Free energy of the Ising antiferromagnet on the Shastry–Sutherland lattice with two types of bond

The infinite Shastry–Sutherland lattice has sites A, B, C and D in each cell (x,y). With a bare letter meaning cell 0, the bonds of type 1 are the translates of A–B, A–B(−1,0), A–C, A–C(0,−1), A–D(−1,−1), B–D, B–D(0,−1), C–D and C–D(−1,0); those of type 2 are the translates of B–C. Each site has a spin + or −, and δᵢⱼ is 1 for equal spins and 0 otherwise. The Boltzmann weight has a factor (5/6)^δᵢⱼ for each bond of type 1 and (1/4)^δᵢⱼ for each bond of type 2. Up to a shift of the energy's zero, that is H = −ΣJσᵢσⱼ with βJ₁ = −0.091 and βJ₂ = −0.693. Z sums these weights on a box of N sites with free boundaries. Bound p = lim (ln Z)/N, which is −βf per site.

Bounds are rounded outwards (lower ones down, upper ones up). Gaps and percentages come from the printed numbers.

The best product state found is uniform. By Gibbs–Bogoliubov, p is at least any state's entropy plus its mean log weight, here ln 2 + (9/8) ln(5/6) + (1/8) ln(1/4), so p ≥ 0.3147.

Order the sites by y, then x, then letter, and write the weight as a product of one factor W per site, which depends on that site and on a few earlier ones, its shield. Summing over the last site turns its W into a number R(shield), and so on backwards, so each site multiplies Z by between min R and max R. Moving a positive factor from some sites in one W to their translates in another leaves p unchanged, and can make R more even. Each site is numbered 0, and its shield 1, 2, … is the first k of its list, but always includes those before the semicolon, with which it interacts.
A: B(−1,0), C(0,−1), D(−1,−1); D(−1,0), D(0,−1), C(1,−1), D(1,−1), C(2,−1), D(−2,0), C(−1,0)
B: A, D(0,−1); D(−1,0), C(1,−1), D(1,−1), C(2,−1), D(−2,0), C(−1,0), D(2,−1), C(3,−1)
C: B, A, D(−1,0); D(1,−1), D(−2,0), C(1,−1), D(0,−1), C(−1,0), C(2,−1), D(2,−1)
D: C, B; D(1,−1), D(−1,0), C(1,−1), D(0,−1), C(2,−1), D(2,−1), D(−2,0), C(−1,0)
Shield states are listed up to reversing all spins.

With nothing moved, only the sites that interact with site 0 matter.
A: W = (5/6)^(δ₀₁ + δ₀₂ + δ₀₃), so R(+++) = 125/216 + 1 = 341/216, R(++−) = R(+−+) = R(+−−) = 25/36 + 5/6 = 55/36.
B: W = (5/6)^(δ₀₁ + δ₀₂), so R(++) = 25/36 + 1 = 61/36, R(+−) = 2×5/6 = 5/3.
C: W = (5/6)^(δ₀₂ + δ₀₃) · (1/4)^δ₀₁, so R(+++) = 25/144 + 1 = 169/144, R(++−) = R(+−+) = 5/24 + 5/6 = 25/24, R(+−−) = 1/4 + 25/36 = 17/18.
D: W = (5/6)^(δ₀₁ + δ₀₂), so R(++) = 25/36 + 1 = 61/36, R(+−) = 2×5/6 = 5/3.
Hence 55/36 × 5/3 × 17/18 × 5/3 ≤ e^(4p) ≤ 341/216 × 61/36 × 169/144 × 61/36, and 0.347 ≤ p ≤ 0.418.

At k = 2, move factors from 2,3 of A to 0,3 of C; 1,2 of C to 0,1 of B and 1,2 of D to 0,1 of C.
A: W = (5/6)^(δ₀₁ + δ₀₂ + δ₀₃) · (26/27)^δ₂₃, so R(+++) = 0.557 + 0.963 = 1.520, R(++−) = R(+−+) = 0.6944 + 0.8333 ≈ 1.528, R(+−−) = 0.802 + 0.669 = 1.471.
B: W = (5/6)^(δ₀₁ + δ₀₂) · (9/8)^δ₀₁, so R(++) = 25/32 + 1 = 57/32, R(+−) = 15/16 + 5/6 = 85/48.
C: W = (5/6)^(δ₀₂ + δ₀₃) · (1/4)^δ₀₁ · (27/26)^δ₀₃ · (8/9)^δ₁₂ · (49/48)^δ₀₁, so R(+++) = 0.16360 + 0.88889 ≈ 1.052, R(++−) = 0.18904 + 0.76923 ≈ 0.9583, R(+−+) = 0.221 + 0.833 = 1.054, R(+−−) = 0.2552 + 0.7212 = 0.9764.
D: W = (5/6)^(δ₀₁ + δ₀₂) · (48/49)^δ₁₂, so R(++) = 100/147 + 48/49 = 244/147, R(+−) = 2×5/6 = 5/3.
Hence, rounding outwards, 1.471 × 85/48 × 0.9582 × 244/147 ≤ e^(4p) ≤ 1.528 × 57/32 × 1.055 × 5/3, and 0.355 ≤ p ≤ 0.392.

At k = 3, move factors from 1,3 of A to 0,2 of B; 2,3 of A to 0,3 of C; 1,2 of C to 0,1 of B; 1,3 of C to 0,3 of B; 1,2 of D to 0,1 of C and 2,3 of C to 1,3 of B.
A: W = (5/6)^(δ₀₁ + δ₀₂ + δ₀₃) · (60/61)^(δ₁₃ + δ₂₃), so R(+++) = 0.5599 + 0.9675 = 1.5274, R(++−) = 0.69444 + 0.83333 ≈ 1.5278, R(+−+) = R(+−−) = 0.68306 + 0.81967 ≈ 1.5027.
B: W = (5/6)^(δ₀₁ + δ₀₂) · (61/60)^δ₀₂ · (39/35)^δ₀₁ · (32/29)^δ₀₃ · (100/99)^δ₁₃, so R(+++) = 0.8769 + 1.0101 = 1.8870, R(++−) = 0.78671 + 1.10345 ≈ 1.8902, R(+−+) = 1.0350 + 0.8558 = 1.8908, R(+−−) = 0.92857 + 0.93487 ≈ 1.8634.
C: W = (5/6)^(δ₀₂ + δ₀₃) · (1/4)^δ₀₁ · (61/60)^δ₀₃ · (35/39)^δ₁₂ · (29/32)^δ₁₃ · (60/59)^δ₀₁ · (99/100)^δ₂₃, so R(+++) = 0.14452 + 0.80517 = 0.94969, R(++−) = 0.19013 + 0.76033 = 0.95046, R(+−+) = 0.19520 + 0.75521 = 0.95041, R(+−−) = 0.25169 + 0.69896 = 0.95065.
D: W = (5/6)^(δ₀₁ + δ₀₂) · (59/60)^δ₁₂, so R(+++) = R(++−) = 0.6829 + 0.9833 = 1.6662, R(+−+) = R(+−−) = 2×0.83333 ≈ 1.6667.
Hence, rounding outwards, 1.5027 × 1.8634 × 0.94969 × 1.6662 ≤ e^(4p) ≤ 1.5278 × 1.8908 × 0.95066 × 1.6667, and 0.3721 ≤ p ≤ 0.3803.

Next, arbitrary moved factors are optimized for each side separately, the lower one by a local search. The upper bound is then the Markov entropy decomposition, which replaces the entropy per site by that of a site given its shield. Gaps are relative to Δ = p − 0.3147, the gain over uniformly random states, which is 0.0623 at the midpoint of the best bounds.
k | shield states | p ≥ | p ≤ | gap/Δ | time
2 | 12 | 0.362 | 0.391 | 47% | 0.09 s
3 | 16 | 0.3744 | 0.3799 | 8.8% | 0.09 s
4 | 32 | 0.3760 | 0.3780 | 3.2% | 0.1 s
5 | 64 | 0.37686 | 0.37721 | 0.56% | 0.1 s
6 | 128 | 0.37694 | 0.37715 | 0.34% | 0.1 s
7 | 256 | 0.377028 | 0.377056 | 0.045% | 0.2 s
8 | 512 | 0.3770372 | 0.3770470 | 0.016% | 0.4 s
9 | 1,024 | 0.3770409 | 0.3770434 | 0.0040% | 2 s
10 | 2,048 | 0.3770414 | 0.3770427 | 0.0021% | 5 s

The Bethe approximation, 0.3799, lies 4.6% of Δ above the best upper bound. At k = 8, the upper bound is 0.418 with nothing moved, no better with one-site factors, 0.3770492 with pairs, no better with triples and 0.3770470 with four-site factors, as with all factors.

The local distribution that attains the k = 10 upper bound has, uncertified, ⟨δᵢⱼ⟩ = 0.469 on type 1 and ⟨δᵢⱼ⟩ = 0.205 on type 2, against 0.500 and 0.500 in the product state. With the weight (1/4)^(δᵢⱼ) changed to w^(δᵢⱼ), w = 50/201 gives p ≤ 0.3767872 and w = 201/800 gives p ≤ 0.3772993. As p is convex in ln w, with slope (1/4)⟨δᵢⱼ⟩ on type 2, chords to p ≥ 0.3770414 prove 0.2038 ≤ ⟨δᵢⱼ⟩ ≤ 0.2069, averaged over bonds of type 2.